Relaxation rate of a birth–death process with stimulated and spontaneous emission

A count n = 0, 1, 2, … rises by one at rate b(n) = 0.2n(n − 1) + (n + 1) (pairwise autocatalysis + stimulated and spontaneous emission) and falls by one at rate d(n) = 0.5n(n + 3) + 3n²/(n² + 9) (recombination with an excess partner + sigmoidal predation). Bound the generator's gap Δ, with no cut-off on n.

Bounds are rounded outwards (lower ones down, upper ones up), and the constant B in Hardy's inequality is rounded up. Percentages come from the printed bounds.

For any observable f, the differences f(n+1) − f(n) decay under a tridiagonal matrix whose row n is −d(n), a(n) = b(n) + d(n+1), −b(n+1). Constants drop out, so its lowest level is Δ. A positive trial vector with successive ratios v(n) gives Chen's Barta-type bound Δ ≥ inf κ(n), κ = a(n) − d(n)/v(n−1) − b(n+1)v(n).
With v = 1, κ = (3n⁵ + 11n⁴ + 67n³ + 149n² + 630n + 585)/[5(n² + 9)(n² + 2n + 10)], and runs 1.3, 2.22, 2.78, 3.22, 3.69, 4.19, …. Its least value is at n = 0, so Δ ≥ 13/10.

From π(n+1)/π(n) = b(n)/d(n+1), the equilibrium π runs 0.605, 0.263, 0.089, 0.029, 0.0094, 0.0031, …, with median 0. Hardy's inequality gives Δ ≥ 1/(4B), where B is the largest product of a tail's probability and the resistance Σ1/(πb) between it and the median. From the unrounded π, the largest is 0.3949 × 1.653 for n ≥ 1. So Δ ≥ 1/(4 × 0.653) ≥ 0.382.

To force κ ≥ x, take p(n) = b(n+1)v(n) from the pivots p(n) = a(n) − x − b(n)d(n)/p(n−1). Long values of b, d and a are shown to five digits, but used unrounded:
n | b | d | a | p at x = 1.94, rounded down | at 1.95, up
0 | 1 | 0 | 3.3 | 1.36 | 1.35
1 | 2 | 2.3 | 103/13 | 2.6 | 2.57
2 | 3.4 | 77/13 | 13.9 | 4.21 | 4.12
3 | 5.2 | 10.5 | 21.12 | 6.21 | 5.92
4 | 7.4 | 15.92 | 5033/170 | 8.69 | 7.76
5 | 10 | 755/34 | 39.4 | 11.9 | 8.84
6 | 13 | 29.4 | 2931/58 | 16.4 | 5.35
7 | 16.4 | 2177/58 | 63.030 | – | −53.9
As p(6) ≥ b(7), continue with v = 1. Then κ(7 + j) − 1.94 ≥ (30j⁵ + 1063j⁴ + 15540j³ + 116365j² + 447570j + 710392)/[50(j² + 16j + 73)(j² + 14j + 58)] ≥ 0, so Δ ≥ 1.94. The pivot −53.9 shows that a finite block has a level at or below 1.95, so Δ ≤ 1.95.

The same two tests, with x optimized:
pivots kept | tail v | Δ ≥ | Δ ≤ | width over the best upper bound | seconds
2 | 1 | 1.68 | 2.46 | 40% | 0.2
4 | 1 | 1.902 | 2.039 | 7.1% | 0.2
6 | 1 | 1.9370 | 1.961 | 1.2% | 0.2
8 | 1 | 1.94212 | 1.9460 | 0.20% | 0.2
10 | 1 | 1.94283 | 1.94344 | 0.031% | 0.2
12 | 1 | 1.94293 | 1.94303 | 0.0051% | 0.2
14 | 1 | 1.94295 | 1.94297 | 0.0010% | 0.2

So 1.94295 ≤ Δ ≤ 1.94297, a width of 0.0010% of the upper bound. Hardy reaches 20% of that bound, and v = 1 reaches 67%. The test function n has ⟨b⟩/Var n ≈ 1.71/0.828, about 1.06 times that bound (uncertified).